Stacking of close-packed layers, with J₁, J₂, J₃, J₄, J₅ and K

An infinite stack of close-packed layers has each layer in position A, B or C, unlike the one below. Let σᵢ = +1 if the step to layer i is A→B, B→C or C→A, and −1 otherwise. The energy is the sum over i of w = −J₁σᵢ₋₁σᵢ − J₂σᵢ₋₂σᵢ − J₃σᵢ₋₃σᵢ − J₄σᵢ₋₄σᵢ − J₅σᵢ₋₅σᵢ − Kσᵢ₋₄σᵢ₋₃σᵢ₋₁σᵢ. Bound the least energy per layer, E₀, over all sequences, for (J₁, J₂, J₃, J₄, J₅, K) = (−3, 5, −1, −2, −2, −4), (−2, −1, 1, −2, −2, −1) and (1, 3, −5, 1, 3, −3).

Call a layer h if its two neighbours have the same position, and c otherwise. Then σ changes sign exactly at the h layers, so the letters fix every term. A sequence is a walk v → v′ on 16 states, the last four symbols, and w(x) is the cost of appending x. For any function u, u(v′) − u(v) telescopes, so E₀ ≥ min [w + u(v′) − u(v)] over all steps. Any cycle's mean cost is an upper bound, and the best u reaches the minimum mean cycle.

For (−3, 5, −1, −2, −2, −4), no step is cheaper than appending h to cchh, so E₀ ≥ −3 − 5 − 1 − 2 − 2 − 4 = −17. Howard's policy iteration chooses one step p from each state, at first the cheapest. It keeps the best cycle, reroutes the states that miss it, and solves u(v) = w − (cycle mean) + u(v′) along p. The next round takes the steps of least w + u(v′). The table gives each round's p, after rerouting, and its u.

v | w(c) | w(h) | p₁ | u₁ | p₂ | u₂
cccc | 7 | −7 | h | −12 | h | −2/3
ccch | 7 | −7 | h | −10 | h | 0
cchc | −3 | 3 | c | −10 | c | 4
cchh | 17 | −17 | h | −8 | h | 2/3
chcc | −9 | 9 | c | −12 | c | 2/3
chch | 7 | −7 | h | −6 | h | 4
chhc | −3 | 3 | c | −6 | c | 8
chhh | 1 | −1 | h | 4 | c | 34/3
hccc | 3 | −3 | h | −8 | h | 10/3
hcch | 11 | −11 | h | −14 | h | −4
hchc | 1 | −1 | h | −2 | c | 8
hchh | 13 | −13 | h | −4 | h | 14/3
hhcc | −5 | 5 | c | −8 | c | 14/3
hhch | 3 | −3 | h | −2 | h | 8
hhhc | −7 | 7 | c | −10 | c | 4
hhhh | 5 | −5 | h | 0 | c | 46/3

Gaps are relative to the full range of the energy per layer, from the minimum to the maximum mean cycle, 40/3.
Round 1: repeating (h) = 2H gives E₀ ≤ −5. The worst step, chhh → hhhc, gives E₀ ≥ 1 − 10 − 4 = −13, a gap of 60%.
Round 2: repeating (hhccch) = 12H gives E₀ ≤ −19/3. Take u = u₂. Then no excess Δ = w + u(v′) − u(v) + 19/3 is negative:

v | u | Δ(c) | Δ(h)
cccc | −2/3 | 40/3 | 0
ccch | 0 | 52/3 | 0
cchc | 4 | 0 | 28/3
cchh | 2/3 | 92/3 | 0
chcc | 2/3 | 0 | 32/3
chch | 4 | 52/3 | 0
chhc | 8 | 0 | 28/3
chhh | 34/3 | 0 | 28/3
hccc | 10/3 | 16/3 | 0
hcch | −4 | 76/3 | 0
hchc | 8 | 0 | 4/3
hchh | 14/3 | 68/3 | 0
hhcc | 14/3 | 0 | 8/3
hhch | 8 | 28/3 | 0
hhhc | 4 | 0 | 52/3
hhhh | 46/3 | 0 | 4/3

Δ vanishes along chhh → hhhc → hhcc → hccc → ccch → cchh → chhh, which repeats (ccchhh), the polytype 12H with layers ABCABABACBAB, so E₀ = (J₄ + 3K − J₂)/3 = −19/3. No other cycle ties. A cheapest fault, …(ccchhh) cchhh (ccchhh)…, pays 8/3 on hhcc → hcch. Now vary J₃ alone. As E₀ is concave, certificates at the crossings and limits (not shown) prove the whole table.

a ground state | E₀ | range
(h) = 2H | J₃ − 4 | J₃ ≤ −7/3
(ccchhh) = 12H | −19/3 | −7/3 ≤ J₃ ≤ 13/3
(cccchhh) = 14H | (−40 − J₃)/7 | 13/3 ≤ J₃ ≤ 9
(chhh) = 8H | (−5 − J₃)/2 | 9 ≤ J₃ ≤ 35/3
(chh) = 9R | (10 − 3J₃)/3 | J₃ ≥ 35/3

For (−2, −1, 1, −2, −2, −1), no step is cheaper than appending h to cccc, so E₀ ≥ −2 − 1 + 1 − 2 − 2 − 1 = −7.

v | w(c) | w(h) | p₁ | u₁ | p₂ | u₂
cccc | 7 | −7 | h | −5/2 | h | −2
ccch | −1 | 1 | c | 2 | h | 2
cchc | 1 | −1 | h | 1/2 | h | 2
cchh | 5 | −5 | h | −5/2 | h | −2
chcc | −3 | 3 | c | 1 | c | 2
chch | 5 | −5 | h | −1 | h | 0
chhc | 7 | −7 | h | −3/2 | h | −2
chhh | −5 | 5 | c | 0 | c | 0
hccc | 3 | −3 | h | 3/2 | h | 2
hcch | 3 | −3 | h | −3 | h | −2
hchc | 5 | −5 | h | −7/2 | h | −2
hchh | 1 | −1 | h | 3/2 | h | 2
hhcc | 1 | −1 | h | −3/2 | h | 0
hhch | 1 | −1 | h | 3 | c | 2
hhhc | 3 | −3 | h | 5/2 | h | 2
hhhh | −1 | 1 | c | 4 | c | 4

Gaps are relative to the full range, 10.
Round 1: repeating (chhh) = 8H gives E₀ ≤ −5/2. The worst step, hhch → hchc, gives E₀ ≥ 1 − 7/2 − 3 = −11/2, a gap of 30%.
Round 2: repeating (hhchch) = 6H gives E₀ ≤ −3. Take u = u₂. Then no excess Δ = w + u(v′) − u(v) + 3 is negative:

v | u | Δ(c) | Δ(h)
cccc | −2 | 10 | 0
ccch | 2 | 2 | 0
cchc | 2 | 4 | 0
cchh | −2 | 8 | 0
chcc | 2 | 0 | 2
chch | 0 | 6 | 0
chhc | −2 | 12 | 0
chhh | 0 | 0 | 12
hccc | 2 | 2 | 0
hcch | −2 | 10 | 0
hchc | −2 | 12 | 0
hchh | 2 | 0 | 0
hhcc | 0 | 6 | 0
hhch | 2 | 0 | 2
hhhc | 2 | 4 | 0
hhhh | 4 | 0 | 4

Δ vanishes along hchh → chhc → hhch → hchc → chch → hchh, which repeats (chchh), the polytype 10H with layers ABCBABACAB, so E₀ = (J₁ + 3J₂ − 3J₃ − J₄ + 5J₅ − K)/5 = −3. Other cycles, such as (chchhh) = 6H, have no excess either. In all, 8 steps on 7 states lie on such cycles. The largest eigenvalue of their adjacency matrix is the root 1.1347 of x⁶ − x − 1, whose logarithm, 0.126, is the residual entropy per layer. Now vary J₂ alone.

a ground state | E₀ | range
(ch) = 4H | 1 + J₂ | J₂ ≤ −17/2
(chchh) = 10H | (3J₂ − 12)/5 | −17/2 ≤ J₂ ≤ −1
(chchhh) = 6H | (J₂ − 8)/3 | −1 ≤ J₂ ≤ 1/2
(cchhh) = 10H | (−12 − J₂)/5 | 1/2 ≤ J₂ ≤ 3
(h) = 2H | −J₂ | J₂ ≥ 3

For (1, 3, −5, 1, 3, −3), no step is cheaper than appending c to chhc, so E₀ ≥ −1 − 3 − 5 − 1 − 3 − 3 = −16.

v | w(c) | w(h) | p₁ | u₁ | p₂ | u₂ | p₃ | u₃
cccc | 0 | 0 | h | 8 | h | 24/5 | h | 36/7
ccch | 4 | −4 | c | 6 | h | 0 | h | 0
cchc | −2 | 2 | c | 0 | h | 36/5 | h | 40/7
cchh | 6 | −6 | c | −6 | c | −4/5 | h | −8/7
chcc | 2 | −2 | h | 0 | h | 44/5 | c | 44/7
chch | −10 | 10 | c | −14 | c | 2/5 | c | −10/7
chhc | −16 | 16 | c | −14 | c | −58/5 | c | −74/7
chhh | 8 | −8 | h | 2 | h | −2 | h | −2/7
hccc | 6 | −6 | h | 2 | h | −6/5 | h | −6/7
hcch | −2 | 2 | c | 0 | h | 6 | h | 6
hchc | −8 | 8 | c | −6 | c | 28/5 | c | 24/7
hchh | 12 | −12 | c | 0 | h | −46/5 | h | −50/7
hhcc | −4 | 4 | c | 0 | c | −2/5 | c | 2/7
hhch | −4 | 4 | c | −8 | c | 32/5 | h | 2
hhhc | −10 | 10 | h | 4 | c | −28/5 | c | −32/7
hhhh | 2 | −2 | c | 8 | c | 6/5 | c | 18/7

Gaps are relative to the full range, 332/21.
Round 1: repeating (chc) = 6H gives E₀ ≤ −2. The worst step, ccch → cchh, gives E₀ ≥ −4 − 6 − 6 = −16, a gap of 89%.
Round 2: repeating (hccch) = 5H gives E₀ ≤ −24/5. The worst step, hhch → hchh, gives E₀ ≥ 4 − 46/5 − 32/5 = −58/5, a gap of 43%.
Round 3: repeating (hhhccch) = 7H gives E₀ ≤ −36/7. Take u = u₃. Then no excess Δ = w + u(v′) − u(v) + 36/7 is negative:

v | u | Δ(c) | Δ(h)
cccc | 36/7 | 36/7 | 0
ccch | 0 | 104/7 | 0
cchc | 40/7 | 26/7 | 0
cchh | −8/7 | 12/7 | 0
chcc | 44/7 | 0 | 20/7
chch | −10/7 | 0 | 66/7
chhc | −74/7 | 0 | 236/7
chhh | −2/7 | 62/7 | 0
hccc | −6/7 | 120/7 | 0
hcch | 6 | 20/7 | 0
hchc | 24/7 | 0 | 58/7
hchh | −50/7 | 96/7 | 0
hhcc | 2/7 | 0 | 104/7
hhch | 2 | 18/7 | 0
hhhc | −32/7 | 0 | 152/7
hhhh | 18/7 | 0 | 22/7

Δ vanishes along hhhh → hhhc → hhcc → hccc → ccch → cchh → chhh → hhhh, which repeats (ccchhhh), the polytype 7H with layers ABCABAB, so E₀ = (J₁ − 3J₂ + J₃ + J₄ − 3J₅ + 5K)/7 = −36/7. No other cycle ties. A cheapest fault, …(ccchhhh) ccchhccchhhh (ccchhhh)…, pays 12/7 on cchh → chhc. Now vary J₃ alone.

a ground state | E₀ | range
(h) = 2H | 3 + J₃ | J₃ ≤ −10
(cchch) = 15R | (3J₃ − 5)/5 | −10 ≤ J₃ ≤ −15/2
(ccchhhh) = 7H | (J₃ − 31)/7 | −15/2 ≤ J₃ ≤ −4
(ccchh) = 5H | (−29 − J₃)/5 | −4 ≤ J₃ ≤ 1
(c) = 3C | −5 − J₃ | J₃ ≥ 1